Extending a lower bound as orbitals are added: three Si–H σ bonds of silylamine with its Si–H7 bond stretched to 2.60 Å

Silylamine (H₅NSi, SMILES N[SiH3]), with its Si–H7 bond stretched from 1.46 to 2.60 Å. Bond lengths in Å: Si–H5 1.46; Si–H6 1.47. We keep 6 electrons in 6 localized RHF/cc-pVDZ orbitals, and freeze the other 20. Filled in the mean field: 1 = σ(Si–H6), 2 = σ(Si–H5), 3 = σ(Si–H7). Empty: 4 = σ*(Si–H7), 5 = σ*(Si–H6), 6 = σ*(Si–H5).

Let a_p and b_p remove an up and a down electron from orbital p, and E_pq = a_p†a_q + b_p†b_q. Then H = Σ h_pq E_pq + ½ Σ (pq|rs) (E_pq E_rs − δ_qr E_ps) is defined by these rounded integrals, with h_pq = h_qp and (pq|rs) = (qp|rs) = (rs|pq). Any others are set to zero. That can drop small repulsion integrals. With that and the rounding, this H is only a model of the active space. Energies are in millihartree.
h11 = −2149, h22 = −2142, h33 = −1607, h44 = −1538, h55 = −1478, h66 = −1474, h12 = −94, h13 = −45, h14 = 1, h15 = −48, h16 = −46, h23 = −40, h24 = −1, h25 = −47, h26 = −48, h34 = −165, h35 = −56, h36 = −40, h45 = −48, h46 = −20, h56 = −64
(11|11) = 591, (11|22) = 273, (11|33) = 217, (11|44) = 265, (11|55) = 490, (11|66) = 291, (22|22) = 596, (22|33) = 211, (22|44) = 265, (22|55) = 289, (22|66) = 496, (33|33) = 416, (33|44) = 370, (33|55) = 230, (33|66) = 227, (44|44) = 376, (44|55) = 276, (44|66) = 278, (55|55) = 454, (55|66) = 302, (66|66) = 462
(14|14) = 15, (15|15) = 111, (16|16) = 16, (24|24) = 15, (25|25) = 15, (26|26) = 112, (34|34) = 118, (45|45) = 20, (46|46) = 20, (56|56) = 20
(11|14) = −15, (11|15) = −73, (11|25) = 37, (11|26) = 40, (11|34) = 61, (11|35) = 41, (11|46) = −29, (11|56) = 21, (22|15) = 39, (22|16) = 38, (22|26) = −76, (22|34) = 62, (22|36) = 34, (22|45) = −30, (22|56) = 28, (33|14) = 24, (33|15) = 26, (33|24) = 21, (33|26) = 26, (33|34) = −65, (33|45) = 29, (33|46) = 18, (44|14) = 15, (44|15) = 36, (44|26) = 36, (44|34) = −19, (44|45) = 15, (55|15) = −57, (55|25) = 25, (55|26) = 38, (55|34) = 61, (55|35) = 32, (55|46) = −18, (66|15) = 39, (66|16) = 25, (66|26) = −58, (66|34) = 64, (66|36) = 26, (66|45) = −20, (66|56) = 15
(13|15) = 16, (34|35) = 22

We have numbered the empty orbitals roughly in order of falling occupation, from a preliminary diagonalization of the whole active space. We begin with orbitals 1 to 4, dropping every term of H that has another, and then bring back the others one at a time. H, E₀, the operators and the sums over orbitals always refer to the orbitals kept so far.

E₀ is the lowest energy of this finite-basis H for 6 electrons with total spin 0. ⟨H⟩ is linear in the moments γ_pq = ⟨E_pq⟩ and Γ(pq|rs) = ⟨E_pq E_rs⟩ − δ_qr γ_ps, the spin-free one- and two-electron reduced density matrices (RDMs). As H is real, we can take the state to be real, with γ_pq = γ_qp and Γ(pq|rs) = Γ(rs|pq) = Γ(qp|sr). Minimizing ⟨H⟩ over all values of the moments that meet a chosen set of necessary conditions is a semidefinite program, and gives a lower bound (the variational 2-RDM method, or bootstrap).

Our operators are the excitations E_pq, the triplet excitations M_pq = √6 b_p†a_q, the singlet pairs S_pq = b_q a_p + b_p a_q, the triplet pairs T_pq = √6 a_q a_p, the hole pairs S† and T†, and c_p = √2 a_p and c†. The square roots only clear fractions. Averaging a state over all directions of its spin leaves γ and Γ unchanged, so we always do so, for trial states too. Then γ and Γ determine the averages of our operators' products. Normal ordering gives
⟨E_pq†E_rs⟩ = δ_pr γ_qs + Γ(qp|rs)
⟨M_pq†M_rs⟩ = 3δ_pr γ_qs − Γ(qp|rs) − 2Γ(qs|rp)
⟨S_pq†S_rs⟩ = Γ(pr|qs) + Γ(ps|qr)
⟨T_pq†T_rs⟩ = Γ(pr|qs) − Γ(ps|qr)
For holes, add 2δ_pq w_rs + 2δ_rs w_pq − δ_ps w_rq − δ_rq w_ps to each Γ(pq|rs), where w = δ − γ.

The N-representability conditions that we impose are:
- Sum rules, two for the number of electrons and one for the total spin: Σ γ_pp = 6, Σ_r Γ(pq|rr) = 5γ_pq and Σ_r Γ(pr|rq) = −γ_pq.
- Box bounds: 0 ≤ γ_pp ≤ 2, 0 ≤ Γ(pp|qq) ≤ 4, and any other γ is within ±1 and Γ within ±2.
- ⟨A†A⟩ ≥ 0 for each single operator A above.
- The square O†O has ⟨O†O⟩ ≥ 0 for every real combination O of the operators in a chosen basis, so that their moment matrix ⟨A†B⟩ is positive semidefinite. It has a block for each type of operator, and the constant 1 counts as type E. Complete blocks give the P (S, T), Q (S†, T†) and G (E, M) conditions. With only two holes, as at the start, Q alone would already be exact.

This H is small enough to diagonalize, so we do that first. To make a trial state, we take the main kets of the exact lowest state, and optimize and round their amplitudes. This trial state, which we don't normalize, gives an upper bound. In its kets, pq creates the singlet pair a_p†b_q† + a_q†b_p†, and pp creates a_p†b_p†.
ψ = 100|11 22 33⟩ − 25|11 22 44⟩ − 7|11 24 33⟩ − 5|14 22 33⟩ + |11 22 34⟩ − |11 33 44⟩ − |13 22 44⟩
Its energy is U ≈ −7427.680, and its correlation energy, counted from the determinant of its most occupied natural orbitals, is 29. The orbitals hold 2.00, 1.99, 1.88 and 0.13 electrons. By the gap we mean U minus the lower bound, and by a gain or loss a rise or fall of the lower bound. We also solve with complete blocks beforehand, and use that bound and E₀ to judge our progress and decide when to stop.

We start with these operators in the basis:
Complete blocks: S, T
The bound is then −7832.

At each step we look for single operators or small groups that would rule out the current minimizer, and shortlist them, mainly by cheap estimates that use ψ. We try each candidate by solving again, and keep the one that raises the bound most per operator. Those that we show or work through are picked afterwards: the winner, and a sample that favours large gains and violations. Choices are made before rounding, and ties or very near ties are broken arbitrarily. Gains, losses and computed bounds follow from the rounded gaps, so a very small gain or loss shows as zero. Moments, matrix entries, weights and other diagnostics are each rounded from unrounded values, so they can disagree in the last digits, or show as zero when small. Numbers are computed in floating point unless they are called proved. Proved bounds are rounded outwards, and the windows between them come from the printed numbers, as do percentages. By the minimizer we mean the optimal moments, taken near their analytic centre if they aren't unique.

In tables, O combines the new operators, and perhaps some already in the basis, so that its square has a negative average at the minimizer.

Steps 1 to 4, showing only what we keep:
step | gap | add | O | ⟨O†O⟩ | in ψ | gain
1 | 404 | c1†, c2† | c1† + 0.9 c2† | −1.3 | 0.02 | 110
2 | 294.4 | S33†, S34† | S33† − S34† | −3.3 | 0.21 | 79.6
3 | 214.8 | c3† | c2† + 0.9 c3† | −0.91 | 0.10 | 76.1
4 | 138.7 | S44† | S33† + 0.5 S44† | −1.1 | 0.23 | 72.6

The dual solution is a certificate: it writes ⟨H⟩ as the bound plus nonnegative terms, such as weighted squares. A term's slack is its value in ψ, so the slacks add up to the gap and show where the bound, or ψ, falls short. In a tight certificate, an operator's square can therefore have a large weight only if the operator nearly annihilates ψ. A certificate's split into squares isn't unique, so squares that we quote in different places can come from different splits.

Step 5. The gap is 66.1. We try 23 candidates.
As a check, we then solve for each operator not yet in block S†, with these gains: S11† → 16.4; S12† → 0.6; S13† → 9.4; S14† → 8.0; S22† → 11.4; S23† → 5.0; S24† → 1.0.
And for each not yet in block c†: c4† → 0.3.
The best of these is also the best of our candidates. We keep S11†, which puts a singlet pair into σ(Si–H6). Since S11† puts an electron into the nearly full σ(Si–H6), it nearly annihilates ψ, and its square averages to about 0 there. The new certificate has S11† in the square of S11† + 0.06 S44† + …, with weight 84.

Steps 6 to 12, showing only what we keep:
step | gap | add | O | ⟨O†O⟩ | in ψ | gain
6 | 49.7 | S14† | S11† − 0.9 S14† | −2.1 | 0.01 | 14.4
7 | 35.3 | S13† | S13† + S34† | −1.0 | 0 | 11.2
8 | 24.11 | S22† | S22† − S33† | −6.0 | 0.21 | 8.70
9 | 15.41 | S23† | S13† + S23† | −1.2 | <0.01 | 2.74
10 | 12.67 | T12†, T24† | T12† + T24† | −1.5 | 0 | 2.96
11 | 9.71 | c4† | c1† + c2† − 0.2 c4† | −0.066 | 0.013 | 4.39
12 | 5.32 | T14† | T12† − T14† | −0.74 | 0 | 2.07

With 15 operators added, the gap is 3.25. We stop here to keep the program small. We try removing each operator in turn, and drop S12, S23, S24 and T23, which add little. The gap is then 3.31.

The sum-of-squares certificate for the conditions that we chose, rounded to rational numbers and verified in exact arithmetic, proves E₀ ≥ −7430.99.

With the trial state, we have proved −7430.99 ≤ E₀ ≤ −7427.68, a window of 3.31, or 11% of ψ's correlation energy. Our earlier diagonalization gave E₀ ≈ −7427.91, so the lower bound is off by 3.08 and the upper by 0.23.

Now bring back orbital 5, σ*(Si–H6). That can lower E₀, so the last lower bound need not hold.

As before, we first diagonalize H, solve with complete blocks, and make a trial state:
ψ = 200|11 22 33⟩ − 54|11 22 44⟩ − 17|22 33 55⟩ − 15|11 24 33⟩ − 11|11 22 45⟩ − 11|14 22 33⟩ − 8|11 25 33⟩ + 4|22 44 55⟩ + 3|11 22 34⟩ + 2|11 25 44⟩ − 2|11 33 44⟩ − 2|13 22 44⟩ − 2|15 22 33⟩ − |11 23 44⟩ − |11 33 55⟩ − |12 33 44⟩ + |15 22 44⟩ + |22 35 44⟩ + |24 33 55⟩
Its energy is U ≈ −7444.153, and its correlation energy, counted from the determinant of its most occupied natural orbitals, is 43. The orbitals hold 1.98, 1.99, 1.86, 0.16 and 0.02 electrons, each rounded separately.

With the basis that we have, the bound is −9955.

No operator in the basis acts on the new orbital yet. So for as long as box bounds account for over 30% of the gap, we try whole classes of operators that do, and keep the class that gains most per operator if it closes at least a fifth of the gap. The gap is 2511.
Terms with most slack, taking at most one from each block: 165(2 − Γ(11|15)) has 334; 133(2 − Γ(15|55)) has 266.
The off-diagonal moments that lower the minimizer's energy most, relative to ψ, are Γ(11|15) = 2 (−0.02 in ψ; coefficient −146 in ⟨H⟩, counting every term with this moment), Γ(22|34) = −2 (0.04 in ψ; coefficient 124 in ⟨H⟩), Γ(15|55) = 2 (0.00 in ψ; coefficient −114 in ⟨H⟩) and Γ(15|15) = −2 (−0.16 in ψ; coefficient 111 in ⟨H⟩).
add | gain
E15, E25, E35, E45 | 23
E15, E25, E35, E45, E51, E52, E53, E54, E55 | 740
E51, E52, E53, E54 | 17
M15, M25, M35, M45 | 5
M15, M25, M35, M45, M51, M52, M53, M54, M55 | 932
M51, M52, M53, M54 | 0
S15, S25, S35, S45, S55 | 1591
S15†, S25†, S35†, S45†, S55† | 1693
T15, T25, T35, T45 | 150
T15†, T25†, T35†, T45† | 112
We keep S15†, S25†, S35†, S45† and S55†.

The gap is 818.
Slack in each block or other part of the certificate, leaving out any that rounds to zero: box bounds 682, single operators 7, S 2, S† 104, T 13, T† 1, c† 9.
Terms with most slack: 122(1 − γ15) has 124; 59(2 + Γ(11|25)) has 110.
Off the diagonal, the energy is lowered most by Γ(22|34) = −1.87 (0.04 in ψ; coefficient 124 in ⟨H⟩), Γ(15|55) = 1.34 (0.00 in ψ; coefficient −114 in ⟨H⟩), Γ(11|35) = −1.79 (0.00 in ψ; coefficient 82 in ⟨H⟩) and Γ(11|15) = 0.95 (−0.02 in ψ; coefficient −146 in ⟨H⟩).
add | gain
E15, E25, E35, E45 | 98
E15, E25, E35, E45, E51, E52, E53, E54, E55 | 314
E51, E52, E53, E54 | 46
M15, M25, M35, M45 | 54
M15, M25, M35, M45, M51, M52, M53, M54, M55 | 267
M51, M52, M53, M54 | 0
S15, S25, S35, S45, S55 | 263
T15, T25, T35, T45 | 360
T15†, T25†, T35†, T45† | 222
We keep T15, T25, T35 and T45.

The gap is 458.
Slack by part: box bounds 224, single operators 4, S 2, S† 152, T 71, c† 5.
Terms with most slack: 67(2 + Γ(11|25)) has 124; the square of S15† − 0.74 S55† − 0.72 S45† − 0.51 S25† + … with weight 29 has 96.
Off the diagonal, the energy is lowered most by Γ(22|34) = −1.24 (0.04 in ψ; coefficient 124 in ⟨H⟩), Γ(11|25) = −2 (−0.15 in ψ; coefficient 74 in ⟨H⟩) and Γ(22|45) = 2 (0.06 in ψ; coefficient −60 in ⟨H⟩).
add | gain
E15, E25, E35, E45 | 3
E15, E25, E35, E45, E51, E52, E53, E54, E55 | 129
E51, E52, E53, E54 | 0
M15, M25, M35, M45 | 12
M15, M25, M35, M45, M51, M52, M53, M54, M55 | 146
M51, M52, M53, M54 | 0
S15, S25, S35, S45, S55 | 241
T15†, T25†, T35†, T45† | 48
We keep S15, S25, S35, S45 and S55.

We try the classes once more, but the one that gains most per operator would close less than a fifth of the gap, so we leave it out.

Step 1. The gap is 217.0. We try 22 candidates, and show 12.
Slack by part: box bounds 139, single operators 1, S 5, S† 38, T 29, c† 5.
Terms with most slack: 61(2 + Γ(11|25)) has 112; the square of S25† + 0.35 S34† + 0.32 S11† + 0.28 S35† + … with weight 94 has 26.
(a) The minimizer has Γ(11|25) = −2 (−0.15 in ψ; coefficient 74 in ⟨H⟩). For A = E25, B = E11 and C = E22,
⟨A†A⟩ = γ55 + Γ(25|52) = 0.11
⟨A†B⟩ = Γ(11|25) = −2, ⟨B†B⟩ = γ11 + Γ(11|11) = 3.80
⟨A†C⟩ = γ25 + Γ(22|25) = 0.61, ⟨B†C⟩ = Γ(11|22) = 3.74, ⟨C†C⟩ = γ22 + Γ(22|22) = 3.83
So O = A + 0.8B − 0.6C has ⟨O†O⟩ = −3.6, against 0.13 in ψ.
Adding E11, E22 and E25 would constrain Γ(11|25), whose box-bound term has slack 112. They gain 154.0.
(b) The minimizer has Γ(11|25) = −2 (−0.15 in ψ; coefficient 74 in ⟨H⟩) and Γ(12|51) = −1.66 (0.08 in ψ; coefficient 0 in ⟨H⟩). For A = S12† and B = S15†,
⟨A†A⟩ = 2 − γ11 − γ22 + Γ(11|22) + Γ(12|21) = 0
⟨A†B⟩ = −γ25 + Γ(11|25) + Γ(12|51) = −3.96, ⟨B†B⟩ = 2 − γ11 − γ55 + Γ(11|55) + Γ(15|51) = 0.01
So O = A + B has ⟨O†O⟩ = −7.9, against 0.01 in ψ.
Adding S12† would constrain Γ(11|25), whose box-bound term has slack 112. It gains 131.8.
(c) The minimizer has Γ(24|45) = 2 (0.00 in ψ; coefficient 0 in ⟨H⟩), Γ(25|44) = 1.80 (−0.01 in ψ; coefficient 0 in ⟨H⟩), Γ(22|44) = 0.63, Γ(24|42) = −0.34, Γ(44|55) = 0.14 and Γ(45|54) = −0.07. For O = S24 − S45,
⟨O†O⟩ = [Γ(22|44) + Γ(24|42)] + [Γ(44|55) + Γ(45|54)] − 2[Γ(24|45) + Γ(25|44)] = 0.29 + 0.07 − 7.60 = −7.24, against 0.19 in ψ.
Adding S24 would constrain Γ(24|45), whose box-bound term has slack 26. It gains 128.0.
Gains from other candidates: E11, E25 and E33 → 134.6; M11 and M25 → 96.2; M11, M25 and M44 → 115.1; M12 and M15 → 142.4; M25 and M44 → 114.1; S12 → 94.5; S24† → 110.5; T23 → 21.3; T34† → 4.8.
We keep S12†, which puts a singlet pair into σ(Si–H6) and σ(Si–H5). Since S12† puts an electron into the nearly full σ(Si–H5), it nearly annihilates ψ, and its square averages to only 0.0001 there. The new certificate has S12† in the square of S12† + 0.32 S15† + 0.23 S25† + 0.07 S23†, with weight 57, and its cross terms with S12† supply 37 of the coefficient 74 of Γ(11|25) in ⟨H⟩.

Step 2. The gap is 85.2. We try 22 candidates.
Slack by part: single operators 1, S 5, S† 29, T 44, T† 1, c† 5.
As a check, we then solve for each operator not yet in block S, with these gains: S12 → 3.1; S23 → 2.0; S24 → 6.5.
And for each not yet in block S†: S24† → 17.5.
And for each not yet in block T: T23 → 29.0.
And for each not yet in block T†: T13† → 3.8; T15† → 34.3; T23† → 1.8; T25† → 3.2; T34† → 2.1; T35† → 1.4; T45† → 1.5.
And for each not yet in block c†: c5† → 6.8.
The best of these is also the best of our candidates. We keep T15†, which puts a triplet pair into σ(Si–H6) and σ*(Si–H6). The new certificate has T15† in the square of T15† + 0.68 T12† − 0.22 T14† − 0.12 T24†, with weight 20, and its cross terms with T15† supply −81 of the coefficient −94 of γ25 in ⟨H⟩.

If a square averages to −v at the minimizer, forcing it up to zero should raise the bound by about kv²/2, where k is its stiffness. A new operator often gains more than that, since it allows other squares too. One extra solve gives the stiffness of every square: 1/k = gᵀ(∇²Φ)⁻¹g, where g is the gradient of that average with respect to the independent moments, and Φ = −μ Σ log det is the interior-point solver's barrier, summed over the blocks and scalar inequalities, at the central path's point with μ = gap/200. These estimates can be a poor guide, so we leave them out at steps where box bounds account for much of the gap, and out of a step's table, or its set of worked examples, if that has an estimate far above the gap.

Step 3. The gap is 50.9. We try 22 candidates, and show 10.
Terms with most slack: the square of T15 + 0.26 T35 + 0.25 T13 − 0.1 T34 + … with weight 52 has 18; the square of S34† + 0.48 S35† + 0.32 S11† − 0.28 S33† + … with weight 80 has 8.
(a) The minimizer has Γ(24|33) = −0.52 (−0.27 in ψ; coefficient 42 in ⟨H⟩) and Γ(35|44) = 0.030 (−0.001 in ψ; coefficient 0 in ⟨H⟩). For A = S34, B = S45, C = S55 and D = S23,
⟨A†A⟩ = Γ(33|44) + Γ(34|43) = 0.050
⟨A†B⟩ = Γ(34|45) + Γ(35|44) = −0.005, ⟨B†B⟩ = Γ(44|55) + Γ(45|54) = 0.039
⟨A†C⟩ = 2Γ(35|45) = 0.013, ⟨B†C⟩ = 2Γ(45|55) = −0.031, ⟨C†C⟩ = 2Γ(55|55) = 0.10
⟨A†D⟩ = Γ(23|34) + Γ(24|33) = −0.27, ⟨B†D⟩ = Γ(24|35) + Γ(25|34) = 0.19, ⟨C†D⟩ = 2Γ(25|35) = 0.12, ⟨D†D⟩ = Γ(22|33) + Γ(23|32) = 1.74
So O = A − B − 0.6C + 0.3D has ⟨O†O⟩ = −0.080, against 0.13 in ψ.
Adding S23 would give the enlarged matrix the lowest eigenvalue −0.092, whose eigenvector's square has stiffness 260, which suggests a gain of 1.1. It gains 1.7.
(b) The minimizer has γ35 = 0.25 (0.00 in ψ; coefficient −112 in ⟨H⟩) and Γ(13|51) = 0.67 (0.00 in ψ; coefficient 32 in ⟨H⟩). For A = T13† and B = T15†,
⟨A†A⟩ = 6 − 3γ11 − 3γ33 + Γ(11|33) − Γ(13|31) = 0.07
⟨A†B⟩ = −3γ35 + Γ(11|35) − Γ(13|51) = −1.85, ⟨B†B⟩ = 6 − 3γ11 − 3γ55 + Γ(11|55) − Γ(15|51) = 0.02
So O = A + B has ⟨O†O⟩ = −3.6, against 0.02 in ψ.
Adding T13† would give eigenvalue −2.1 and stiffness 15, so we expect 33. It gains 24.9.
Gains from other candidates: E13 and E15 → 22.8; E23 and E25 → 20.1; M11 and M35 → 20.0; M23 and M25 → 23.5; S24† → 8.1; T23 → 11.2; T23† → 2.2; T25† → 5.6.
We keep T13†, which puts a triplet pair into σ(Si–H6) and σ(Si–H7). The new certificate has T13† in the square of T15† + 0.51 T13† − 0.03 T12† + …, with weight 22, and its cross terms with T13† supply −66 of the coefficient −112 of γ35 in ⟨H⟩.

Step 4. The gap is 26.00. We try 22 candidates, and show 8.
Slack by part: single operators 1.2, S 3.7, S† 6.6, T 10.6, T† 0.9, c† 3.0.
Terms with most slack: the square of T25 − 0.37 T24 − 0.22 T15 − 0.11 T45 + … with weight 52 has 6; the square of S11† − 0.26 S25† − 0.22 S15† − 0.21 S14† + … with weight 92 has 3.7; the square of c2† + 0.33 c1† + 0.14 c3† − 0.13 c4† with weight 276 has 3.0.
Off the diagonal, the energy is lowered most by Γ(15|22) = −0.28 (−0.04 in ψ; coefficient 78 in ⟨H⟩), Γ(15|15) = −0.31 (−0.16 in ψ; coefficient 111 in ⟨H⟩), Γ(11|25) = −0.35 (−0.15 in ψ; coefficient 74 in ⟨H⟩) and Γ(22|45) = 0.24 (0.06 in ψ; coefficient −60 in ⟨H⟩).
add | lowest eigenvector of the enlarged matrix | eigenvalue −v | eigenvector's square in ψ | k | kv²/2 | gain
E31, E35 | 0.8 E35 + 0.6 E31 | −0.26 | 0.061 | 140 | 4.7 | 3.69
M15, M33 | 0.8 M33 − 0.6 M15 | −0.24 | 0.018 | 45 | 1.3 | 1.99
M21, M25 | 0.7 M25 − 0.7 M21 | −0.28 | 0.018 | 100 | 3.9 | 4.02
S24 | 0.6 S24 + 0.6 S44 − 0.5 S25 + 0.2 S33 + … | −0.17 | 0.036 | 0.057 | <0.01 | 0.72
S24† | 0.7 S24† − 0.5 S22† − 0.3 S25† − 0.2 S12† + … | −0.29 | 0.001 | 0.066 | <0.01 | 8.87
T23† | 0.7 T23† + 0.5 T24† + 0.3 T12† − 0.3 T13† + … | −0.083 | 0.0062 | 0.30 | <0.01 | 0.36
T25† | 0.7 T25† − 0.7 T12† − 0.1 T24† + 0.06 T13† + … | −0.59 | 0.018 | 32 | 5.6 | 5.30
T35† | 0.8 T13† + 0.6 T35† + 0.1 T15† + 0.06 T24† + … | −0.49 | 0.14 | 49 | 5.9 | 5.85
We keep S24†, which puts a singlet pair into σ(Si–H5) and σ*(Si–H7). To see why S24† and S44† go together, note that S24†|11 24 33⟩ = −S44†|11 22 33⟩. These kets have amplitudes −15 and 200 in ψ, so they cancel in S24† − 0.075 S44†. Its square averages to 0.0030 in ψ, against 0.023 for S24† alone. The new certificate has S24† in the square of S24† + 0.22 S14† − 0.2 S25† − 0.1 S44† + …, with weight 136, and its cross terms with S24† supply −53 of the coefficient −60 of Γ(22|45) in ⟨H⟩.

Steps 5 to 12, showing only what we keep:
step | gap | add | O | ⟨O†O⟩ | in ψ | gain
5 | 17.13 | T25† | T12† − T25† | −1.3 | 0.03 | 7.51
6 | 9.62 | T45† | T25† − 0.6 T24† − 0.1 T45† | −0.076 | 0.0022 | 3.48
7 | 6.14 | T35† | T13† + 0.9 T15† + 0.4 T35† | −0.036 | 0.063 | 0.47
8 | 5.67 | E15, E44, E51 | E15 + 0.2 E44 + 0.1 E51 | −0.019 | 0.011 | 1.23
9 | 4.44 | T23† | T23† − 0.6 T12† + 0.3 T35† | −0.057 | 0.029 | 0.38
10 | 4.06 | T34† | T12† − 0.9 T34† | −0.23 | 0.013 | 0.58
11 | 3.48 | E43 | E15 − 0.1 E43 + 0.1 E51 | −0.025 | 0.019 | 0.42
12 | 3.06 | E14 | E15 − 0.6 E14 + 0.1 E51 | −0.0062 | 0.0029 | 0.33

With 28 operators added, the gap is 2.728. We stop here to keep the program small. We try removing each operator in turn, and drop 13 that add little. We keep these, with a gap of 2.728:
Complete blocks: S†, T†
Block E: E14, E15, E43, E44, E51
Block S: all but S12, S23 and S24

The sum-of-squares certificate for the conditions that we chose, rounded to rational numbers and verified in exact arithmetic, proves E₀ ≥ −7446.882.

With the trial state, we have proved −7446.882 ≤ E₀ ≤ −7444.153, a window of 2.729, or 6.3% of ψ's correlation energy. Our earlier diagonalization gave E₀ ≈ −7444.474, so the lower bound is off by 2.408 and the upper by 0.321.

Now bring back orbital 6, σ*(Si–H5).

As before, we first diagonalize H, solve with complete blocks, and make a trial state:
ψ = 200|11 22 33⟩ − 54|11 22 44⟩ − 17|11 33 66⟩ − 17|22 33 55⟩ − 15|11 24 33⟩ − 11|11 22 45⟩ − 11|14 22 33⟩ − 8|11 22 36⟩ − 7|11 25 33⟩ − 7|16 22 33⟩ + 5|11 44 66⟩ + 5|22 44 55⟩ − 3|11 22 46⟩ − 3|13 22 44⟩ + 2|11 22 34⟩ + 2|11 25 44⟩ − 2|15 22 33⟩ + 2|16 22 44⟩ − |11 22 56⟩ − |11 23 44⟩ − |11 26 33⟩ + |11 26 44⟩ − |11 33 55⟩ + |11 45 66⟩ − |12 33 44⟩ + |14 33 66⟩ − |22 33 66⟩ + |22 35 44⟩ + |24 33 55⟩ + |33 55 66⟩
Its energy is U ≈ −7458.124, and its correlation energy, counted from the determinant of its most occupied natural orbitals, is 52. The orbitals hold 1.98, 1.97, 1.85, 0.16, 0.02 and 0.02 electrons.

With the basis that we have, the bound is −10099.

The gap is 2641.
Terms with most slack: 171(2 − Γ(22|26)) has 344; 135(2 − Γ(26|66)) has 270.
Off the diagonal, the energy is lowered most by Γ(22|26) = 2 (−0.01 in ψ; coefficient −152 in ⟨H⟩), Γ(26|66) = 2 (0.00 in ψ; coefficient −116 in ⟨H⟩), Γ(26|26) = −2 (−0.17 in ψ; coefficient 112 in ⟨H⟩) and Γ(11|26) = −2 (−0.02 in ψ; coefficient 80 in ⟨H⟩).
add | gain
E16, E26, E36, E46, E56 | 228
E16, E26, E36, E46, E56, E61, E62, E63, E64, E65, E66 | 973
E61, E62, E63, E64, E65 | 190
M16, M26, M36, M46, M56 | 101
M16, M26, M36, M46, M56, M61, M62, M63, M64, M65, M66 | 1169
M61, M62, M63, M64, M65 | 28
S16, S26, S36, S46, S56, S66 | 1450
S16†, S26†, S36†, S46†, S56†, S66† | 1678
T16, T26, T36, T46, T56 | 93
T16†, T26†, T36†, T46†, T56† | 362
We keep S16†, S26†, S36†, S46†, S56† and S66†.

The gap is 963.
Slack by part: box bounds 798, single operators 3, E 1, S 10, S† 141, T† 10.
Terms with most slack: 74(2 − Γ(12|26)) has 142; 68(2 − Γ(23|62)) has 131; 58(2 − Γ(11|46)) has 115.
Off the diagonal, the energy is lowered most by Γ(34|66) = −1.33 (0.00 in ψ; coefficient 128 in ⟨H⟩), Γ(11|26) = −1.95 (−0.02 in ψ; coefficient 80 in ⟨H⟩), Γ(16|22) = −2 (−0.13 in ψ; coefficient 76 in ⟨H⟩) and Γ(26|55) = −1.70 (0.00 in ψ; coefficient 76 in ⟨H⟩).
add | gain
E16, E26, E36, E46, E56 | 150
E16, E26, E36, E46, E56, E61, E62, E63, E64, E65, E66 | 318
E61, E62, E63, E64, E65 | 83
M16, M26, M36, M46, M56 | 17
M16, M26, M36, M46, M56, M61, M62, M63, M64, M65, M66 | 130
M61, M62, M63, M64, M65 | 1
S16, S26, S36, S46, S56, S66 | 135
T16, T26, T36, T46, T56 | 10
T16†, T26†, T36†, T46†, T56† | 724
We keep T16†, T26†, T36†, T46† and T56†.

Step 1. The gap is 238.9. We try 27 candidates, and show 9.
Terms with most slack: the square of S22† + 0.79 S46† + 0.75 S66† − 0.64 S26† + … with weight 12 has 70; the square of T45† − 0.94 T46† − 0.59 T24† + 0.41 T12† + … with weight 2.7 has 29.
Off the diagonal, the energy is lowered most by Γ(22|56) = −1.59 (0.00 in ψ; coefficient 56 in ⟨H⟩), Γ(11|56) = −1.50 (0.00 in ψ; coefficient 42 in ⟨H⟩) and Γ(11|46) = 0.84 (0.02 in ψ; coefficient −58 in ⟨H⟩).
add | eigenvector | −v | in ψ | k | kv²/2 | gain
E46 | 0.9 E46 − 0.4 E44 − 0.2 E15 + 0.1 E14 + … | −0.13 | 0.045 | 45 | 0.4 | 0.6
E65 | 0.8 E65 − 0.5 E44 − 0.2 E14 − 0.09 E15 + … | −0.61 | 0.11 | 42 | 7.8 | 6.0
E65, E66 | 0.7 E65 + 0.7 E66 − 0.2 E44 − 0.1 E14 + … | −2.0 | 0.06 | 37 | 74 | 43.3
M56, M65 | 0.7 M56 − 0.7 M65 | −3.4 | 0.07 | 3.2 | 18 | 12.1
S16 | 0.7 S16 + 0.6 S15 − 0.3 S14 − 0.1 S45 + … | −0.90 | 0.029 | 170 | 69 | 53.5
S26 | 0.7 S26 + 0.6 S25 + 0.2 S55 + 0.2 S44 + … | −0.82 | 0.061 | 240 | 81 | 47.3
S56 | 0.7 S56 − 0.4 S55 − 0.4 S45 + 0.3 S44 + … | −1.0 | 0.01 | 39 | 20 | 24.3
S66 | 0.7 S66 + 0.6 S55 + 0.4 S44 − 0.06 S35 + … | −3.0 | 0.07 | 15 | 68 | 32.3
T24, T25, T26 | 0.7 T26 + 0.6 T25 − 0.3 T24 | −2.7 | 0.03 | 40 | 146 | 52.1
We keep S16, which takes a singlet pair from σ(Si–H6) and σ*(Si–H5). The new certificate has S16 in the square of S16 + 0.72 S15 − 0.33 S14 + 0.25 S35 + …, with weight 55, and its cross terms with S16 supply −36 of the coefficient −58 of Γ(11|46) in ⟨H⟩.

Step 2. The gap is 185.4. We try 30 candidates, and show 10.
(a) The minimizer has Γ(56|56) = −1.46 (0.00 in ψ; coefficient 20 in ⟨H⟩), γ55 = 0.09, γ66 = 0.05, Γ(55|66) = 0.05 and Γ(56|65) = −0.05. For O = M56 − M65,
⟨O†O⟩ = [3γ66 − 2Γ(55|66) − Γ(56|65)] + [3γ55 − 2Γ(55|66) − Γ(56|65)] + 6Γ(56|56) = 0.10 + 0.22 − 8.76 = −8.44, against 0.13 in ψ.
Adding M56 and M65 would give eigenvalue −4.2 and stiffness 3.3, so we expect 29. They gain 16.1.
(b) The minimizer has Γ(22|45) = 0.40 (0.06 in ψ; coefficient −60 in ⟨H⟩), Γ(25|45) = −0.136 (0.00 in ψ; coefficient 0 in ⟨H⟩), Γ(22|44) = 0.93, Γ(22|55) = 0.14, Γ(24|42) = −0.28, Γ(24|52) = −0.18, Γ(25|52) = −0.09, Γ(25|55) = 0.004 and Γ(55|55) = 0.038. For O = S55 − 0.9 S25 + 0.6 S24,
⟨O†O⟩ = 2Γ(55|55) + 0.81[Γ(22|55) + Γ(25|52)] + 0.36[Γ(22|44) + Γ(24|42)] − 3.6Γ(25|55) + 2.4Γ(25|45) − 1.08[Γ(22|45) + Γ(24|52)] = 0.08 + 0.04 + 0.23 − 0.01 − 0.33 − 0.24 = −0.23, against 0.068 in ψ.
Adding S24 would give eigenvalue −0.18 and stiffness 43, so we expect 0.7. It gains 3.3.
(c) The minimizer has Γ(66|66) = 0. For O = S55 + S66,
⟨O†O⟩ = 2Γ(55|55) + 2Γ(66|66) + 4Γ(56|56) = 0.08 + 0.00 − 5.84 = −5.76, against 0.06 in ψ.
Adding S66 would give eigenvalue −3.3 and stiffness 19, so we expect 103. It gains 44.3.
Gains from other candidates: E35 → 0.9; E46 → 0.8; E55 → 0.8; E56 → 1.8; E56, E65 and E66 → 35.5; M26 and M66 → 19.0; M55, M65 and M66 → 12.9.
We keep S66, which takes a singlet pair from σ*(Si–H5). Note that S66|11 33 66⟩ = S22|11 22 33⟩. These kets have amplitudes −17 and 200 in ψ, so they cancel in S66 + 0.085 S22. Its square averages to 0.00033 in ψ, against 0.029 for S66 alone. The new certificate has S66 in the square of S66 + 0.21 S16 + 0.14 S22 + 0.09 S44 + …, with weight 49, and its cross terms with S66 supply 19 of the coefficient 20 of Γ(46|46) in ⟨H⟩.

Step 3. The gap is 141.1. We try 31 candidates, and show 10.
Slack by part: single operators 2, S 10, S† 108, T† 21.
Terms with most slack: the square of S25† − 0.94 S26† + 0.83 S56† − 0.59 S35† + … with weight 20 has 46.
(a) The minimizer has Γ(56|66) = −0.60 (0.00 in ψ; coefficient 30 in ⟨H⟩), Γ(55|66) = 0.07, Γ(56|65) = −0.07 and Γ(66|66) = 0.03. For O = S56 + S66,
⟨O†O⟩ = [Γ(55|66) + Γ(56|65)] + 2Γ(66|66) + 4Γ(56|66) = 0.00 + 0.06 − 2.40 = −2.34, against 0.03 in ψ.
Adding S56 would give eigenvalue −1.7 and stiffness 22, so we expect 32. It gains 34.4.
(b) The minimizer has γ66 = 0.07. For O = E56 + 0.9 E66,
⟨O†O⟩ = [γ66 + Γ(56|65)] + 0.81[γ66 + Γ(66|66)] + 1.8Γ(56|66) = 0.00 + 0.08 − 1.08 = −1.00, against 0.05 in ψ.
Adding E56 and E66 would give eigenvalue −1.0 and stiffness 15, so we expect 7.5. They gain 13.5, and separately they gain 1.9 and 3.3.
Gains from other candidates: E45 → 0.8; M26 and M66 → 22.5; M36, M56 and M66 → 17.8; M56 and M66 → 7.8; S23 → 2.6; S26 → 28.1; S36 → 16.8; T36 and T45 → 2.4.
We keep S56, which takes a singlet pair from σ*(Si–H6) and σ*(Si–H5). The new certificate has S56 in the square of S56 + 0.6 S25 − 0.24 S35 + 0.16 S66 + …, with weight 43, and its cross terms with S56 supply 27 of the coefficient 30 of Γ(56|66) in ⟨H⟩.

Steps 4 to 17, showing only what we keep:
step | gap | add | O | ⟨O†O⟩ | in ψ | gain
4 | 106.7 | S26 | S26 − S66 | −1.7 | 0.03 | 37.4
5 | 69.3 | S36 | S36 + 0.6 S44 + 0.6 S66 | −1.6 | 0.17 | 23.1
6 | 46.2 | S46 | S46 − 0.9 S66 | −0.94 | 0.025 | 10.7
7 | 35.5 | E65 | E65 − 0.3 E43 | −0.16 | 0.19 | 3.0
8 | 32.5 | E45 | E65 + 0.9 E45 | −0.24 | 0.044 | 3.4
9 | 29.14 | E36 | E36 + E45 | −0.36 | 0.034 | 2.09
10 | 27.05 | E35 | E35 + E45 | −0.41 | 0.033 | 2.94
11 | 24.11 | E34 | E34 − 0.6 E36 + 0.3 E43 | −0.10 | 0.014 | 2.21
12 | 21.90 | E66 | E15 + 0.9 E66 | −0.15 | 0.042 | 1.60
13 | 20.30 | E25 | E25 − E65 | −0.21 | 0.027 | 1.64
14 | 18.66 | E26 | E26 − E45 | −0.38 | 0.043 | 1.32
15 | 17.34 | E62 | E26 − 0.8 E35 + 0.2 E62 − 0.1 E43 | −0.047 | 0.034 | 1.27
16 | 16.07 | S12 | S56 + 0.8 S15 + 0.1 S12 | −0.023 | 0.014 | 1.10
17 | 14.97 | E16 | E16 − 0.5 E15 − 0.5 E36 | −0.027 | 0.0049 | 0.97

With 28 operators added, the gap is 14.00. We stop here to keep the program small. We try removing each operator in turn, but drop none.

The sum-of-squares certificate for the conditions that we chose, rounded to rational numbers and verified in exact arithmetic, proves E₀ ≥ −7472.13. These are some of its main squares:
weight | operator | slack
108 | S34† − 0.4 S33† + 0.29 S26† + 0.25 S35† + … | 0.2
103 | S22† − 0.47 S26† + 0.12 S66† + 0.04 S23† + … | 0.9
102 | T26† − 0.16 T12† + 0.14 T23† + 0.11 T16† + … | 0.3
97 | S11† − 0.48 S15† − 0.16 S14† + 0.13 S55† + … | 0.8
54 | S33† + 0.28 S44† + 0.2 S26† + 0.14 S13† + … | 0.3
Note that S22†|11 33 66⟩ = S66†|11 22 33⟩. These kets have amplitudes −17 and 200 in ψ, so they cancel in S22† + 0.085 S66†. Its square averages to 0.00052 in ψ, against 0.029 for S22† alone.

With the trial state, we have proved −7472.13 ≤ E₀ ≤ −7458.12, a window of 14.01, or 27% of ψ's correlation energy. Our earlier diagonalization gave E₀ ≈ −7458.91, so the lower bound is off by 13.22 and the upper by 0.79.

Here is a summary, with the gaps that complete blocks would leave, alone and with the T1 and T2 conditions (⟨O†O + OO†⟩ ≥ 0 for every cubic O):
orbitals | operators kept | gap | with P, Q and G | with T1 and T2 too
4 | 27 | 3.31 | 0.233 | 0.233
5 | 42 | 2.728 | 0.792 | 0.322
6 | 70 | 14.00 | 3.44 | 0.800